Spin conditions in density-matrix bounds: butalene (C₆H₄) with C1–H1 at 1.8 Å, (6e, 6o)

The model geometry is planar D2h, with these bond lengths in Å: C1–C2, C5–C6 1.43; C1–C4, C2–C3, C3–C6, C4–C5 1.39; C3–C4 1.59; C1–H1, C2–H2, C5–H3, C6–H4 1.08. Angle: H2–C2–C3 132°. From there C1–H1 is set to 1.8 Å, the pieces moving rigidly. H is the Coulomb Hamiltonian of 6 electrons in the 6 natural orbitals of a CASSCF/6-31G solution, averaged equally over ³A′ and ¹A′, with 17 inner orbitals (15 a′, 2 a″) kept full. This finite model is defined by its integrals in double precision, and its lower bounds say nothing about the continuum.

Orbitals (Cs labels; main atomic weights):
1 (a′): σ(C1–C2); C2 2p 38%, C1 2p 31%, C1 2s 18%
2 (a′): σ(C1–H1); H1 1s 50%, C1 2p 37%
3 (a″): π(C1–C4, C3–C6); C1 2p 36%, C6 2p 31%, C4 2p 19%
4 (a″): π*(C–C); C1 2p 41%, C6 2p 35%
5 (a′): σ*(C1–H1); H1 1s 50%, C1 2p 31%
6 (a′): σ*(C1–C2); C1 2p 34%, C2 2p 30%, C2 2s 18%

The determinant Φ with occupations |221100⟩ and unpaired spins up lies at −228.9423 hartree. E is H's lowest triplet eigenvalue, in millihartree (mEh) from there, and −E will be called the correlation energy. How much does each way of imposing the spin tighten the lower bound, and can the bounds order the triplet and the singlet of this H?

Energy bounds are rounded outwards (lower ones down, upper ones up), unless marked ≈. The gaps and percentages that follow come from the printed numbers.

⟨H⟩ is linear in the one- and two-electron density matrices (the moments), so its minimum under conditions that every state obeys is a lower bound, here certified in interval arithmetic. The minimizing moments are called the optimum. With annihilators a, occupations n = a†a and their total N, ⟨B†B⟩ ≥ 0 for any linear combination B of monomials aa (D), a†a† (Q) or a†a (G). For aaa (T1) or a†aa (T2), the three-electron terms cancel in ⟨B†B + BB†⟩ ≥ 0. T2′ is ⟨B†B + CC†⟩ ≥ 0, where C is of type a†aa and B adds single annihilators to it.

Full CI (93 ³A′ functions) gives a state Ψ with the leading weights |221100⟩ 0.809, |212010⟩ 0.103, |201120⟩ 0.061, |210210⟩ 0.0085, |211110⟩ 0.0077, |021102⟩ 0.0048 and occupations 1.983, 1.755, 1.096, 0.904, 0.246, 0.016. Ψ proves E ≤ −70.557 and is numerically exact, so a lower bound's gap to that is its own slack. The lowest singlet (¹A′, led by |222000⟩ 0.868, |202020⟩ 0.061) is at most −188.282, the lowest quintet (⁵A′, led by |211110⟩ 0.989, |011112⟩ 0.0059) is at most 63.6 and the lowest septet (⁷A′, led by |111111⟩ 1.00) is at most 830.1.

With only ⟨X(N − 6)⟩ = 0, for X = 1 or a†a, every spin is admitted, so the singlet caps the bound at −188.282. ⟨X(S_z − 1)⟩ = 0 admits every S ≥ 1. ⟨S²⟩ = 2 on spin-averaged moments admits mixtures, such as 2/3 singlet and 1/3 quintet (2/3×0 + 1/3×6 = 2). Those trial states give 2/3×(−188.282) + 1/3×63.6 ≈ −104.3, which is below E and caps that bound. One can also fix ⟨S²⟩ together with any S_z of the triplet. In the top component, S_z = 1, which is Ψ's and has 4 ↑ and 2 ↓ electrons, ⟨S₋S₊⟩ = 2 − 1×2 = 0, so ⟨XS₊⟩ = 0 as well.

Lower bounds on E, with gaps over the correlation energy:
imposed | moments | DQG | DQG+T1 | DQG+T1+T2′ | seconds | ⟨S²⟩ at DQG
no spin | 204 | −194.3 (175%) | −189.7 (169%) | −188.5 (167%) | 0.07/0.1/0.6 | 0.01
S², averaged | 204 | −120.7 (71%) | −106.8 (51%) | −105.6 (50%) | 0.07/0.09/0.5 | 2.00
S_z = 1 alone | 500 | −72.549 (2.8%) | −70.811 (0.36%) | −70.589 (0.045%) | 0.2/0.4/2.5 | 2.00
S², S_z = 0 | 500 | −120.6 (71%) | −106.7 (51%) | −105.5 (50%) | 0.2/0.3/2.1 | 2.00
S², S_z = 1, S₊ | 500 | −72.523 (2.8%) | −70.803 (0.35%) | −70.587 (0.043%) | 0.2/0.4/2.5 | 2.00

The top component closes 96% of the averaged DQG gap. In a true triplet, the projection theorem gives that component's n↑, n↓ = n/2 ± 1/2 ⟨s·S⟩ for an orbital with occupation n and spin s. At the DQG optima (uncertified):
orbital | n↑, n↓ in Ψ | top component | averaged n | averaged ⟨s·S⟩ | implied n↑, n↓
1 | 0.992, 0.991 | 0.991, 0.990 | 1.974 | 0.016 | 0.995, 0.979
2 | 0.936, 0.819 | 0.937, 0.801 | 1.590 | 0.464 | 1.027, 0.563
3 | 0.989, 0.106 | 0.988, 0.124 | 1.584 | 0.521 | 1.053, 0.532
4 | 0.893, 0.011 | 0.874, 0.013 | 0.416 | 0.521 | 0.469, −0.053
5 | 0.181, 0.065 | 0.200, 0.064 | 0.412 | 0.464 | 0.438, −0.026
6 | 0.008, 0.007 | 0.009, 0.008 | 0.024 | 0.015 | 0.020, 0.005
No triplet has n₂↑ = 1.027, n₃↑ = 1.053, n₄↓ = −0.053 or n₅↓ = −0.026.

Even in the top component, the DQG optimum violates T1, for example on orbitals 2 [σ(C1–H1)], 5 [σ*(C1–H1)] and 6 [σ*(C1–C2)]. Take B₁ = a₆↑a₅↓a₅↑ and B₂ = a₆↑a₅↑a₂↓ (braces are anticommutators).
rounded mean of | Ψ | DQG
{B₁†, B₁} = n₅↑n₅↓n₆↑ + (1−n₅↑)(1−n₅↓)(1−n₆↑) = 1 − n₅↑ − n₅↓ − n₆↑ + n₅↑n₅↓ + n₅↑n₆↑ + n₅↓n₆↑ | 0.8102 | 0.7934
{B₂†, B₂} = n₂↓n₅↑n₆↑ + (1−n₂↓)(1−n₅↑)(1−n₆↑) | 0.0024 | 0.0001
{B₁†, B₂} = −[n₅↑n₆↑ − (1−n₅↑)(1−n₆↑)]a†₅↓a₂↓ = (1 − n₅↑ − n₆↑)a†₅↓a₂↓ | −0.0402 | −0.0390
In the last column the cross term's size exceeds the Cauchy–Schwarz limit √(0.7934×0.0001) = 0.0089. For B = B₁ + 13B₂, ⟨B†B + BB†⟩ = 0.7934 + 169×0.0001 − 26×0.0390 = −0.2037, against 0.1706 in Ψ. Alone, this 2×2 block gives E ≥ −72.482, closing 2.1% of the gap.

There too, the DQG optimum violates T2, for example on orbitals 1 [σ(C1–C2)], 2 [σ(C1–H1)] and 5 [σ*(C1–H1)]. Take B₁ = a†₁↑a₅↓a₅↑ and B₂ = a†₁↑a₅↑a₂↓.
rounded mean of | Ψ | DQG
{B₁†, B₁} = (1−n₁↑)n₅↑n₅↓ + n₁↑(1−n₅↑)(1−n₅↓) = n₁↑ − n₁↑n₅↑ − n₁↑n₅↓ + n₅↑n₅↓ | 0.8113 | 0.7935
{B₂†, B₂} = (1−n₁↑)n₂↓n₅↑ + n₁↑(1−n₂↓)(1−n₅↑) | 0.0029 | 0.0006
{B₁†, B₂} = −[(1−n₁↑)n₅↑ − n₁↑(1−n₅↑)]a†₅↓a₂↓ = (n₁↑ − n₅↑)a†₅↓a₂↓ | −0.0404 | −0.0392
In the last column the cross term's size exceeds the Cauchy–Schwarz limit √(0.7935×0.0006) = 0.0218. For B = B₁ + 14B₂, ⟨B†B + BB†⟩ = 0.7935 + 196×0.0006 − 28×0.0392 = −0.1865, against 0.2485 in Ψ. Alone, this 2×2 block gives E ≥ −72.503, closing 1.0% of the gap.

With averaged moments, the DQG optimum violates T1, for example on orbitals 2 [σ(C1–H1)], 3 [π(C1–C4, C3–C6)] and 5 [σ*(C1–H1)]. Take B₁ = a₅↓a₃↑a₂↑ and B₂ = a₅↑a₃↓a₂↑.
rounded mean of | averaged Ψ | DQG
{B₁†, B₁} = n₂↑n₃↑n₅↓ + (1−n₂↑)(1−n₃↑)(1−n₅↓) = 1 − n₂↑ − n₃↑ − n₅↓ + n₂↑n₃↑ + n₂↑n₅↓ + n₃↑n₅↓ | 0.021 | 0.043
{B₂†, B₂} = n₂↑n₃↓n₅↑ + (1−n₂↑)(1−n₃↓)(1−n₅↑) | 0.042 | 0.020
{B₁†, B₂} = [n₂↑ + (1−n₂↑)]a†₃↑a†₅↓a₅↑a₃↓ = a†₃↑a†₅↓a₅↑a₃↓ | −0.001 | 0.066
In the last column the cross term's size exceeds the Cauchy–Schwarz limit √(0.043×0.020) = 0.029. For B = B₁ − B₂, ⟨B†B + BB†⟩ = 0.043 + 0.020 − 2×0.066 = −0.069, against 0.065 in the averaged Ψ.

The singlet is bounded with averaged moments and ⟨S²⟩ = 0. With the top component's bounds and the two trial energies, that encloses its height above the triplet.
conditions | singlet ≥ | at least | at most
DQG | −194.11 | −194.11 − (−70.557) = −123.553 | −188.282 − (−72.523) = −115.759
DQG+T1 | −189.544 | −189.544 − (−70.557) = −118.987 | −188.282 − (−70.803) = −117.479
DQG+T1+T2′ | −188.492 | −188.492 − (−70.557) = −117.935 | −188.282 − (−70.587) = −117.695
DQG proves that the singlet is the lower of the two in these orbitals, and the last rung pins the splitting to a width of 0.240, or 0.20% of the trial energies' difference.